⁸⁹Ru in the p1/2–g9/2 shell model with a contact force, spin 1/2

⁸⁹Ru is modelled as six protons and seven neutrons outside an inert ⁷⁶Sr core, in the finite basis of the orbits 1p1/2 and 0g9/2 at ε = 0 and 0.9 MeV. They interact only through the contact force −C b³ δ(r₁ − r₂), for oscillator orbitals of length b, with C = 60 MeV for pairs of isospin 0 and 80 MeV for isospin 1. Bound E, the lowest of the 863 levels with spin I = 1/2 and either parity.

Bounds are rounded outwards (lower ones down, upper ones up). Gaps come from the printed numbers.

Diagonal elements of the interaction V, in MeV:
p1/2–p1/2, J = 0, 1: −1.44, −1.08
p1/2–g9/2, J = 4, 5: −0.76, −0.42 (T = 0) and 0, −0.46 (T = 1)
g9/2–g9/2, J = 0…9: −3.83, −1.48, −0.93, −0.64, −0.48, −0.52, −0.29, −0.57, −0.15, −1.04
Between J = 0 pairs in p1/2, g9/2, V ≈ [−1.44, −1.14; −1.14, −3.83].

Average over all determinants of protons (p1/2)² (g9/2)⁴, neutrons (p1/2)² (g9/2)⁵. Pair counts times means of the unrounded V, isospin 0 then 1, are 3·(−1.080) + 3·(−1.441) for p1/2–p1/2, 9·(−0.573) + 27·(−0.255) for p1/2–g9/2 and 11·(−0.783) + 25·(−0.425) for g9/2–g9/2. With Σε = 8.1, this centroid, taken without regard to spin, is −30.74.

H is the sum over 78 pairs of V + (ε₁ + ε₂)/12, whose lowest eigenvalues, with their (J, T), are at least −4.156 (0⁺, 1), −1.668 (1⁺, 0), −0.963 (0⁺, 1) and −0.892 (9⁺, 0). So E ≥ 78·(−4.156) ≥ −324.17. By Sasaki's bound one pair state holds at most (13 − 1)/2 = 6 pairs, so filling the multiplets gives E ≥ 18·(−4.156) + 18·(−1.668) + 18·(−0.963) + 24·(−0.892) ≥ −143.58.

Minimizing ⟨H⟩ over two-body density matrices that obey necessary conditions gives a lower bound. Coupled to good angular momentum, the matrix has 18 entries, with ⟨I²⟩ = 3/4 and ⟨T²⟩ ≥ 3/4. D, Q and G require ⟨O†O⟩ ≥ 0 for O = aa, a†a† and a†a, and T1 and T2 require ⟨O†O + OO†⟩ ≥ 0 for a†a†a† and a†a†a, in blocks labelled by the rank, parity and isospin of O. Where a row's optimum clearly violates a block not yet imposed, one is named.
conditions | blocks, largest size | E ≥ | gap | violated eigenvalue | time
D | 14, 2 | −210.53 | 1483% | G(1⁺, 0): −14 | 20 ms
DQ | 28, 2 | −150.01 | 950% | G(1⁺, 0): −4.5 | 30 ms
DG | 38, 2 | −47.79 | 50% | Q(6⁺, 1): −0.0041 | 40 ms
DQG | 52, 2 | −47.79 | 50% | T2(5/2⁺, 1/2): −0.42 | 50 ms
+T1 | 93, 5 | −47.12 | 44% | T2(5/2⁺, 1/2): −0.16 | 90 ms
+T2 | 140, 16 | −44.65 | 22% | – | 0.2 s
From above, diagonalization in the better parity sector (21,170 states, 2 s) gives −42.10. So −44.65 ≤ E ≤ −42.10 MeV, with the lower bound from the +T2 row, whose own certificate isn't printed. Gaps to that upper bound are shares of 11.36 MeV, the trial state's gain below the centroid.

In the trial state, the DQG certificate's squares make up its gap of 5.69 MeV (G 94%, Q 6%). Of its 24 G blocks, these matter most. Listed, from unrounded values, are the lowest eigenvalue at the DQ optimum, the MeV lost if the block is dropped, its squares' value in the trial state, and the main transitions in its leading square.
block | eigenvalue | loss | value | transitions
(1⁺, 1) | −1.60 | 4.8 | 1.36 | 72% g9/2→g9/2, 28% p1/2→p1/2
(5⁺, 0) | −1.75 | 3.4 | 0.09 | 100% g9/2→g9/2
(1⁺, 0) | −4.54 | 2.9 | 0.54 | 51% p1/2→p1/2, 49% g9/2→g9/2
(3⁺, 0) | −1.46 | 2.6 | 0.03 | 100% g9/2→g9/2
(5⁻, 0) | −2.80 | 2.4 | 1.37 | 66% g9/2→p1/2, 34% p1/2→g9/2
(7⁺, 0) | −1.69 | 2.3 | 0.11 | 100% g9/2→g9/2
(0⁺, 1) | −0.38 | 0.38 | 0.15 | 76% g9/2→g9/2, 24% p1/2→p1/2
(4⁻, 0) | −2.80 | 0.35 | 0.18 | 67% g9/2→p1/2, 33% p1/2→g9/2

The orbits' occupations (uncertified), and the number of pairs in the fullest J = 0 isotriplet:
optimum | p1/2 | g9/2 | pairs
DQ | 1.97 | 11.03 | 31.57
DQG | 2.76 | 10.24 | 4.49
+T1 | 2.54 | 10.46 | 4.52
+T2 | 2.93 | 10.07 | 4.29
diagonalization | 2.05 | 10.95 | 4.02

The lowest level of each of these spins, with the same H, has these two lower bounds and upper bound:
I | DQG | +T2 | E ≤
1/2 | −47.79 | −44.65 | −42.10
3/2 | −47.76 | −44.59 | −39.46
5/2 | −47.71 | −44.48 | −39.88
7/2 | −47.64 | −44.33 | −40.35
9/2 | −47.54 | −44.12 | −42.27
11/2 | −47.41 | −43.87 | −39.56
13/2 | −47.22 | −43.57 | −39.72
These figures can't order I = 1/2, 3/2, 5/2, 7/2, 11/2 or 13/2 against I = 9/2.